Lower bounds from smaller clusters, for d p p K⁻ μ⁻

Five point charges move in continuous three-dimensional space, with H = Σ pᵢ²/2mᵢ + Σᵢ<ⱼ qᵢqⱼ/rᵢⱼ and ħ = 1. Particles 1 to 5 are d, p, p, K⁻, μ⁻, with charges +1, +1, +1, −1, −1 and masses 17.75, 8.88, 8.88, 4.672, 1 in muon masses, so that energies are in muonic hartree. Only Coulomb forces act, and nothing decays. E is the bottom of the spectrum, at zero total momentum, with identical particles symmetric in space. Labels such as 14 name groups of particles. Bound E by splitting H.

Bounds are rounded outwards (lower ones down, upper ones up), with each ν in the sums over pairs rounded down. Gaps, and percentages of them, come from the printed numbers.

If H is split into pieces, E is at least the sum of their ground energies. An attraction −g/r with kinetic energy νk²/2, where the momentum k is conjugate to the separation, has the ground energy −g²/(2ν). An isolated pair has ν = 1/mᵢ + 1/mⱼ:
attracting pairs | g | ν | energy alone
14 | 1 | 1/17.75 + 1/4.672 | −1.849
15 | 1 | 1/17.75 + 1 | −0.4733
24, 34 | 1 | 1/8.88 + 1/4.672 | −1.531
25, 35 | 1 | 1/8.88 + 1 | −0.4494

Drop the repulsions (12, 13, 23, 45) and divide each particle's kinetic energy equally among its attractions. Rounded down, the pairs get ν₁₄ = 0.09951; ν₁₅ = 0.3615; ν₂₄ = ν₃₄ = 0.1276; ν₂₅ = ν₃₅ = 0.3896, so E ≥ −½[1/0.09951 + 1/0.3615 + 2 × 1/0.1276 + 2 × 1/0.3896] ≥ −16.8115. Better, particle 1 gives all to 14; 2 gives all to 24; 3 gives all to 34; 4 gives 0.51 to 14, 0.25 to 24 and 0.24 to 34; 5 gives 1/3 to 15, 1/3 to 25 and 1/3 to 35. Then ν₁₄ = 0.1654; ν₁₅ = ν₂₅ = ν₃₅ = 1/3; ν₂₄ = 0.1661; ν₃₄ = 0.1639, and E ≥ −½[1/0.1654 + 3 × 1/(1/3) + 1/0.1661 + 1/0.1639] ≥ −13.5839.

At zero total momentum p₁ can be eliminated, and any combination Σcₙpₙ with cⱼ − cᵢ = 1 (and c₁ = 0) is conjugate to the separation of i and j. A semidefinite program picks
k₁₄ = 0.509p₂ + 0.509p₃ + p₄ + 0.355p₅, ν₁₄ = 0.203
k₁₅ = 0.129p₂ + 0.129p₃ + 0.082p₄ + p₅, ν₁₅ = 0.424
k₂₄ = −0.636p₂ + 0.005p₃ + 0.364p₄ − 0.154p₅, ν₂₄ = 0.236
k₂₅ = −0.175p₂ + 0.013p₃ − 0.034p₄ + 0.825p₅, ν₂₅ = 0.436
k₃₄ = 0.005p₂ − 0.636p₃ + 0.364p₄ − 0.154p₅, ν₃₄ = 0.236
k₃₅ = 0.013p₂ − 0.175p₃ − 0.034p₄ + 0.825p₅, ν₃₅ = 0.436
To three decimals, Σνk² is 0.169p₂² + 0.169p₃² + 0.269p₄² + 1.054p₅² + 0.112p₂·p₃ + 0.112p₂·p₄ + 0.112p₂·p₅ + 0.112p₃·p₄ + 0.112p₃·p₅ + 0.112p₄·p₅, and twice the kinetic energy is 0.169p₂² + 0.169p₃² + 0.27p₄² + 1.056p₅² + 0.113p₂·p₃ + 0.113p₂·p₄ + 0.113p₂·p₅ + 0.113p₃·p₄ + 0.113p₃·p₅ + 0.113p₄·p₅. Unrounded, the latter minus the former is positive semidefinite. So E ≥ −½[1/0.203 + 1/0.424 + 2 × 1/0.236 + 2 × 1/0.436] ≥ −10.1732.

A triple can also keep part of a repulsion. Each takes a positive part of the kinetic form, which fixes its three ν (rounded here, with their shares of the isolated values; the rest of each is spent in triples that lack that pair). Its energy is at least inf (hφ)/φ for its Hamiltonian h and any φ > 0 (Barta). Here log φ is a polynomial of 255 terms in compactified distances, and Bernstein expansions verify the infimum. With optimized shares:
145: potential −0.14/r₁₄ − 0.32/r₁₅ + 0.42/r₄₅, with ν₁₄ = 0.03506 (13%), ν₁₅ = 0.18318 (17%), ν₄₅ = 0.05796 (4.8%). Its pair 14 alone would have −0.2795, and the triple is above −0.28194.
245 (and likewise 345): potential −0.11/r₂₄ − 0.21/r₂₅ + 0.29/r₄₅, with ν₂₄ = 0.03640 (11%), ν₂₅ = 0.13266 (12%), ν₄₅ = 0.03008 (2.5%). Its pair 24 alone would have −0.1662, and the triple is above −0.16724.
124 (and likewise 134): potential −0.43/r₁₄ − 0.51/r₂₄ + 0.58/r₁₂, with ν₁₄ = 0.1112 (41%), ν₂₄ = 0.1564 (48%), ν₁₂ = 0.0038 (2.2%). Its pair 14 alone would have −0.8314, and the triple is above −0.84222.
234: potential −0.38/r₂₄ − 0.38/r₃₄ + 0.46/r₂₃, with ν₂₄ = 0.1158 (35%), ν₃₄ = 0.1158 (35%), ν₂₃ = 0.0011 (0.49%). Its pair 24 alone would have −0.6235, and the triple is above −0.62756.
125 (and likewise 135): potential −0.34/r₁₅ − 0.35/r₂₅ + 0.42/r₁₂, with ν₁₅ = 0.2557 (24%), ν₂₅ = 0.2724 (24%), ν₁₂ = 0.0003 (0.18%). Its pair 15 alone would have −0.2260, and the triple is above −0.23011.
235: potential −0.44/r₂₅ − 0.44/r₃₅ + 0.54/r₂₃, with ν₂₅ = 0.3390 (30%), ν₃₅ = 0.3390 (30%), ν₂₃ < 0.0001. Its pair 25 alone would have −0.2855, and the triple is above −0.28869.
So E ≥ −0.28194 − 2 × 0.16724 − 2 × 0.84222 − 0.62756 − 2 × 0.23011 − 0.28869 ≥ −3.6774.

From above, 300 correlated Gaussians give E ≤ −2.3822, in ball arithmetic. Relative to that energy:
pieces | E ≥ | gap | seconds
pairs, equal shares | −16.8115 | 606% | –
pairs, tuned shares | −13.5839 | 470% | –
pairs, mixed momenta | −10.1732 | 327% | 0.04
triples | −3.6774 | 54% | 160
Thus −3.6774 ≤ E ≤ −2.3822, from the row for triples. Triples close 83% of the gap that pairs leave.

The rest is uncertified. The triples' own trial energies add up to −3.6370, so up to about 3.1% of their gap comes from bounding them, and the rest from the splitting. With the repulsions dropped, the best triples would give about −9.84. In the Gaussian state the repulsion is 1.43 (12, 13), 0.421 (23) and 0.615 (45), or 32% of the pairs' gap of 7.7910. Each triple's mean in that state exceeds its bound. The last column is the loss, relative to |E|, of the best splitting without that triple and its copies.
triple | mean | excess, over all copies | loss without it
145 | −0.16587 | 0.11607 | 6.3%
245 (×2) | −0.01465 | 0.30518 | 7.9%
124 (×2) | −0.76243 | 0.15958 | 62%
234 | −0.31481 | 0.31275 | 23%
125 (×2) | −0.05419 | 0.35184 | 23%
235 | −0.23905 | 0.04964 | 11%

The relaxations' optimal ⟨1/r⟩, beside the Gaussian state's:
pairs | coupling | pairs' optimum | triples' optimum | Gaussians
12, 13 | +1 | dropped | 0.18 | 0.713
14 | −1 | 4.93 | 2.1 | 3.31
15 | −1 | 2.36 | 0.82 | 0.650
23 | +1 | dropped | 0.086 | 0.421
24, 34 | −1 | 4.24 | 1.7 | 0.913
25, 35 | −1 | 2.29 | 0.70 | 0.721
45 | +1 | dropped | under 0.02 | 0.615